Randomly cut springs in a harmonic face-centred cubic lattice: the zero-point energy

Atoms of mass 1 on an infinite face-centred cubic lattice move in three dimensions. A spring along the unit vector d costs ½K(d·(x_i − x_j))², with K = 3 to first neighbours (6 springs per atom) and K = 1 to second neighbours (3 springs per atom). Independently, with probability 3/4, each spring is removed.
Bound the quantum ground-state energy per atom, e, with ħ = 1.

Bounds and ranges, including those in percent, are rounded outwards (lower ends down, upper ends up). Gaps and other percentages come from the printed bounds.

Let ξ = 1 or 0 be the factor on a spring's stiffness, so that ξ_k = ⟨ξᵏ⟩ = 1/4 for every k ≥ 1. With D the force-constant matrix in mass-weighted coordinates, e = ½ tr √D per atom. This is 5.4567 to 5.4576 if every ξ = 1, and 0 if every ξ = 0. It is jointly concave in the ξ's and, as a trace norm, jointly convex in their square roots. By Jensen's inequality, the uniform crystal with ξ = 1/4 gives e ≤ 2.729, and that with ξ = 1/16 = ⟨√ξ⟩² gives e ≥ 1.364. The latter is also the energy of two pure domains, up to rounding.

At most μ₀ = 9/4 modes per atom can have ω > 0. The moments μ_k = tr Dᵏ per atom are sums over closed walks on the springs. Staying on one has the weight K(1/m_i + 1/m_j), and stepping to another at the same atom ±K/m times the cosine of their angle. Using one spring j times brings a factor ξ_j:
μ₁ = 42ξ₁ = 21/2
μ₂ = 228ξ₂ + 474ξ₁² = 693/8
μ₃ = 1320ξ₃ + 7596ξ₁ξ₂ + 4266ξ₁³ = 27885/32
μ₄ = 7824ξ₄ + 58272ξ₁ξ₃ + 28512ξ₂² + 142680ξ₁²ξ₂ + 30483ξ₁⁴ = 2490483/256

Now 2e sums ω over the modes, and μ_k sums ω²ᵏ. By Hölder's inequality, e ≤ ½√(μ₀μ₁) ≤ 2.431 and e ≥ ½√(μ₁³/μ₂) ≥ 1.827. Polynomials that are nonnegative for ω ≥ 0 and have no odd power beyond ω, summed over the modes, do better:
(ω − 1.5)²(ω − 3.5)²(ω² + 10ω + 30.25) = ω⁶ − 34.25ω⁴ + 576.4375ω² − 1312.5ω + 833.765625 ≥ 0, so 2625e ≤ 833.765625μ₀ + 576.4375μ₁ − 34.25μ₂ + μ₃, or e ≤ 2.223.
ω(ω − 3)⁴(ω³ + 12ω² + 52.2ω + 86.4) = ω⁸ − 37.8ω⁶ + 567ω⁴ − 5103ω² + 6998.4ω ≥ 0, so 13996.8e ≥ 5103μ₁ − 567μ₂ + 37.8μ₃ − μ₄, or e ≥ 1.977.

Such polynomials with n double roots need the moments up to μ_2n, and the best roots are Gauss nodes. The moments are exact, from an expansion in the fluctuations of ξ with the listed number of terms.
n | μ_2n/μ_(2n−1) | terms | e ≥ | e ≤ | gap/upper bound | seconds from n − 1 to n
2 | 11.2 | 5052 | 2.014 | 2.216 | 9.1% | 0.02
3 | 12.5 | 145908 | 2.078 | 2.176 | 4.5% | 0.6
In all, 2.078 ≤ e ≤ 2.176.

The random mixture lies 52.3% to 59.6% above two pure domains. At other probabilities, with n = 3:
probability | μ₁ | μ₂ | e ≥ | e ≤ | excess over domains
0.1 | 37.8 | 589.14 | 5.1223 | 5.1491 | 4.2% to 4.9%
0.25 | 31.5 | 437.625 | 4.599 | 4.641 | 12.3% to 13.5%
0.5 | 21 | 232.5 | 3.542 | 3.645 | 29.8% to 33.6%
0.9 | 4.2 | 27.54 | 0.9058 | 0.9172 | 65.9% to 68.1%